Two electrons in a hard sphere of radius 4

In atomic units two electrons have H = −½∇₁² − ½∇₂² + 1/r₁₂, in the continuum ball r < 4, with ψ = 0 at its wall. Enclose E, the lowest ³S level.

Bounds are rounded outwards (lower ones, floors and orbital energies down, and upper ones and Ritz values up). Gaps and differences come from the printed numbers.

Inside the ball 1/r₁₂ ≥ 0.125, which leaves independent electrons. Their orbitals, bounded by local energies and named as in hydrogen, put floors under the first levels. The last column is an estimate from above, from the largest basis below.
level | orbitals | their energies | floor | Ritz value
1 | 1s 2s | 0.3084, 1.2337 | 1.6671 | 1.9032
2 | 2p 3p | 0.6309, 1.8649 | 2.6208 | 2.8788
3 | 1s 3s | 0.3084, 2.7758 | 3.2092 | 3.4848
4 | 3d 4d | 1.0380, 2.5849 | 3.7479 | 4.0025
Given a floor ρ under level 2, Temple's inequality is E ≥ ⟨H⟩ − variance/(ρ − ⟨H⟩) for ⟨H⟩ < ρ. Lehmann's method optimizes it, and can use any later floor that exceeds the previous level's Ritz value, as at levels 2, 3 and 4.

Let x₁, x₂ and x₁₂ be the distances in units of the radius. Trial functions are (1 − x₁)(1 − x₂) times a polynomial Q in them.
Q = x₁ − x₂ has, in the unit ball, ⟨−½∇₁²⟩ = 13 and ⟨1/x₁₂⟩ = 49/33. In H these count 0.125 and 0.25 times, for both electrons. So ⟨H⟩ ≈ 1.62500 + 0.37121, and E ≤ 1.9963. With variance 0.7717, Temple subtracts 0.7717/0.6246: E ≥ 0.76, which is weaker than level 1's floor.
Q = −4(x₁ − x₂) + 16(x₁² − x₂²) + 5(x₁x₁₂ − x₂x₁₂) − 13(x₁³ − x₂³) + 7(x₁²x₂ − x₁x₂²) − (x₁²x₁₂ − x₂²x₁₂) − (x₁x₁₂² − x₂x₁₂²) has ⟨−½∇₁²⟩ ≈ 12.4264 and ⟨1/x₁₂⟩ = 548387/389492. So ⟨H⟩ ≈ 1.55330 + 0.35199, and E ≤ 1.9053. With variance 0.03796, Temple subtracts 0.03796/0.7155: E ≥ 1.8522.

All Q up to a given degree, with gaps relative to ⟨1/r₁₂⟩ ≈ 0.348:
degree | functions | level whose floor is used | Lehmann lower | Ritz upper | relative gap | seconds, given the integrals
1 | 1 | 2 | 0.7 | 1.997 | 3.7 | 0.006
2 | 3 | 2 | 0.9 | 1.994 | 3.1 | 0.006
3 | 7 | 2 | 1.886 | 1.9050 | 0.055 | 0.01
4 | 13 | 4 | 1.8981 | 1.9044 | 0.018 | 0.01
5 | 22 | 4 | 1.90302 | 1.903160 | 4.0e-4 | 0.01
7 | 50 | 4 | 1.90314355 | 1.903144305 | 2.2e-6 | 0.02
9 | 95 | 4 | 1.9031442461 | 1.90314425167 | 1.6e-8 | 0.02
11 | 161 | 3 | 1.90314425096 | 1.90314425144 | 1.4e-9 | 0.04
The first of these printed bounds to beat the floor 1.6671 is at degree 3.

At degree 5, keeping only some powers of x₁₂, with the best Ritz value standing for E:
powers | functions | Lehmann | Ritz | E − Lehmann | Ritz − E
0 only | 9 | 1.890 | 1.915 | 0.013 | 0.012
0, 2, 4 | 14 | 1.9014 | 1.90377 | 0.0017 | 6.3e-4
0, 1 | 15 | 1.90300 | 1.903165 | 1.4e-4 | 2.1e-5

The best function's kinetic energy is 1.555 (uncertified). As the radius varies:
radius | lower | upper
2.4 | 4.894220 | 4.894221
3.2 | 2.864099 | 2.864100
4 | 1.903144 | 1.903145
4.8 | 1.369675 | 1.369676